Dicke model of 4 + 2 qubits with a direct dipole coupling

Qubits with Pauli matrices X, Y, Z form groups of N = 4 and 2, and Σₛ sums over group s. They couple to an untruncated mode through q = a + a† and yₛ = ΣₛXᵢ/√Nₛ. In units of a's quantum,
H = a†a + 0.25Σ₁Zᵢ + Σ₂Zᵢ + 0.2qy₁ + 0.5qy₂ + 0.5y₁².
Enclose the ground energy E over all spin sectors, and ⟨q²⟩.

Bounds and percentage ranges are rounded outwards (lower ends down, upper ends up), and product states' energies are rounded up. Gaps and percentage errors come from the printed numbers.

With |A|² = A†A, a†a = |a − a†|²/4 + q²/4 − 1/2, so the commuting coordinates x = (q, y₁, y₂) have the potential xᵀKx/4, with K = [1, 0.4, 1; 0.4, 2, 0; 1, 0, 0]. The qubits' splittings are Δ = 0.5, 2. If each group were an oscillator (Holstein–Primakoff), the squared frequencies would be the eigenvalues of diag(1, 0.5, 2)(K + diag(0, 0.5, 2)), so z³ − 6.25z² + 8.17z − 2.18 = 0 and z ≈ 0.361, 1.32, 4.56. The unrounded roots estimate E as (Σ√z − 3.5)/2 − 3 ≈ −2.80604. A product state with ⟨X⟩ = 0, 0, and each mode in its best Gaussian state, gives E ≤ −2.500. Ritz's method on 465 permutation-symmetric states about it gives E ≤ −2.792, a gain of C ≈ 0.292.

From below, subtract |A|²/4 for one operator A on each mode and each qubit, as if the ground state were a Gaussian in x.
For a: A = (a − a†) + 0.86q + 0.24y₁ + 0.37y₂. Its commutator leaves (0.86 − 1)/2 = −0.07.
For a qubit of group 1: A = −icY + 0.51(X − y₁/√4) + (0.14q + 1.48y₁ − 0.02y₂)/√4. Its own X has the weight 0.51 + (1.48 − 0.51)/4 = 0.7525, so c = 0.5/0.7525 ≈ 0.66445 makes the commutator supply 0.25Z. In the sum over the group, Σ(X − y/√N)² = N − y² and its cross terms cancel, so the group costs 4(c² + 0.51²)/4 ≤ 0.702.
For a qubit of group 2: A = −icY + 1.47(X − y₂/√2) + (0.48q − 0.04y₁ + 1.42y₂)/√2. Its own X has the weight 1.47 + (1.42 − 1.47)/2 = 1.445, so c = 2/1.445 ≈ 1.3841, and the cost is 2(c² + 1.47²)/4 ≤ 2.039.
Let W's rows be the linear forms in x that end each A. What is left of K is
K + diag(0, 0.51², 1.47²) − WᵀW = [0.0104, 0.0056, 0.003; 0.0056, 0.0105, −0.0024; 0.003, −0.0024, 0.0072].
That is positive semidefinite, with the nonzero pivots 0.010, 0.0075, 0.0042, so E ≥ −0.07 − 0.702 − 2.039 = −2.811.

With more digits, and with parts of W left out:
restriction | lower bound | gap/C | time
no x in the mode's A (adiabatic) | −3.195 | 1.4 | 10 ms
W diagonal | −3.512 | 2.5 | 10 ms
no q in the qubits' A | −2.984 | 0.66 | 10 ms
no y in the mode's A | −2.860 | 0.23 | 10 ms
no restriction | −2.805 | 0.045 | 10 ms
The oscillator estimate is too low by 0.35% to 4.9% of C.

Re-optimized squares give H + 0.05q² ≥ −2.741 and H − 0.05q² ≥ −2.884. Subtracting E ≤ −2.792 and dividing shows 1.02 ≤ ⟨q²⟩ ≤ 1.84 in the ground state, where a's vacuum has 1.

With one thing changed, and C taken afresh in each row:
change | product state's ⟨X⟩ | its energy | oscillator estimate | E | gap/C
mode–qubit couplings × 0.25 | 0, 0 | −2.5000 | −2.6968 | [−2.7003, −2.6919] | 0.044
× 0.5 | 0, 0 | −2.5000 | −2.7150 | [−2.7183, −2.7098] | 0.041
× 0.75 | 0, 0 | −2.5000 | −2.7487 | [−2.7510, −2.7420] | 0.037
× 1.5 | 0.262, 0.683 | −2.600 | unstable | [−3.071, −3.006] | 0.16
× 2 | 0.685, 0.935 | −3.731 | unstable | [−4.083, −3.863] | 1.7
each N × 4 | 0, 0 | −11.5000 | −11.8060 | [−11.8051, −11.8020] | 0.010
each N × 20 | 0, 0 | −59.50000 | −59.80604 | [−59.80584, −59.80520] | 0.0021